Delsarte–Yudin bounds for 40 particles on the sphere S² with the flat-topped repulsion exp(−(r/1.5)⁸)

N = 40 classical particles lie on the unit sphere in ℝ³, and r is the chord between two. The energy E sums exp(−(r/1.5)⁸) over all 780 pairs, and E₀ is its minimum. Particles may coincide.

Bounds are rounded outwards (lower ones down, upper ones up). Gaps and the slack on the trial come from the printed bounds.

Write exp(−(r/1.5)⁸) as f(t), with t = x·y = 1 − r²/2. The zonal polynomials of S² are P₁ = t, P₂ = (3t² − 1)/2, P₃ = (5t³ − 3t)/2, P₄ = (35t⁴ − 30t² + 3)/8, P₅ = (63t⁵ − 70t³ + 15t)/8, … By the addition theorem, each structure factor S_k = 1 + (1/20) Σ_pairs P_k(t) is a sum of squares. For h = Σ c_k P_k,
E = 800 c₀ − 20 h(1) + Σ_pairs (f − h) + 20 Σ_(k≥1) c_k S_k,
so E₀ ≥ 800 c₀ − 20 h(1) if h ≤ f and c₁, c₂, … ≥ 0. Numerically f = 0.510 + 0.688 P₁ − 0.0211 P₂ − 0.262 P₃ + 0.0204 P₄ + 0.0960 P₅ − 0.0145 P₆ + … The negative P₂ term rules out h = f.

Linear programs find h, and interval arithmetic proves h ≤ f. The dual optimum (uncertified) gives a particle w partners at each contact point t, and its first negative S_k shows the least degree worth trying next.
degree | t (w) with w ≥ 0.01 | f(t) | lower bound | next S_k ≤ −0.002 (k ≤ 30) | seconds
1 | −0.391 (28.8), 1 (10.2) | 0.097, 1 | 260.42 | – | 0.02

The best of 300 descents puts the particles on 4 sites, to within r = 0.02: 4 sites holding 10. Pairs of sites lie at t = −1/3 (×6). Its S_k start 0, 0, 22, 10, 0, 16. Its verified energy gives 260.42 ≤ E₀ ≤ 263.42. Random positions average 397.7, so the correlation energy (the amount that the upper bound saves) is 134.3. Relative to the correlation energy, the gap is 2.2% at degree 1.

A short certificate is exactly
h = 0.3503 + 0.649 P₁,
with h ≤ f proved on 9 subintervals. It has h(1) = 0.9993 against f(1) = 1, so E₀ ≥ 260.25. Its slack on the trial is 3.17. From unrounded values, the S_k supply under 0.1% of that. The table shares out the rest, assigning the trial's pairs to the nearest local minimum of f − h.
t | P₁ | f | h | pairs | share of slack
−0.391 | −0.391 | 0.0966 | 0.0965 | 600 | 96.0%
1 | 1 | 1.0000 | 0.9993 | 180 | 4.0%

The same h gives E₀ ≥ 0.17515N² − 0.49965N for every N.
N | lower | trial's sites × occupancy | upper
38 | 233.92 | 2×10 + 2×9 | 237.06
39 | 246.91 | 3×10 + 1×9 | 250.13
40 | 260.25 | 4×10 | 263.42
41 | 273.94 | 1×11 + 3×10 | 277.48
42 | 287.97 | 2×11 + 2×10 | 291.74

Must particles come close? If all pairs have r ≥ r₀, h ≤ f is only needed there, and degree 30 gives E ≥ 260.45 for r₀ = 0.02, E ≥ 260.59 for r₀ = 0.05 and E ≥ 263.96 for r₀ = 0.1. The last exceeds the upper bound, so every ground state has a pair with r < 0.1.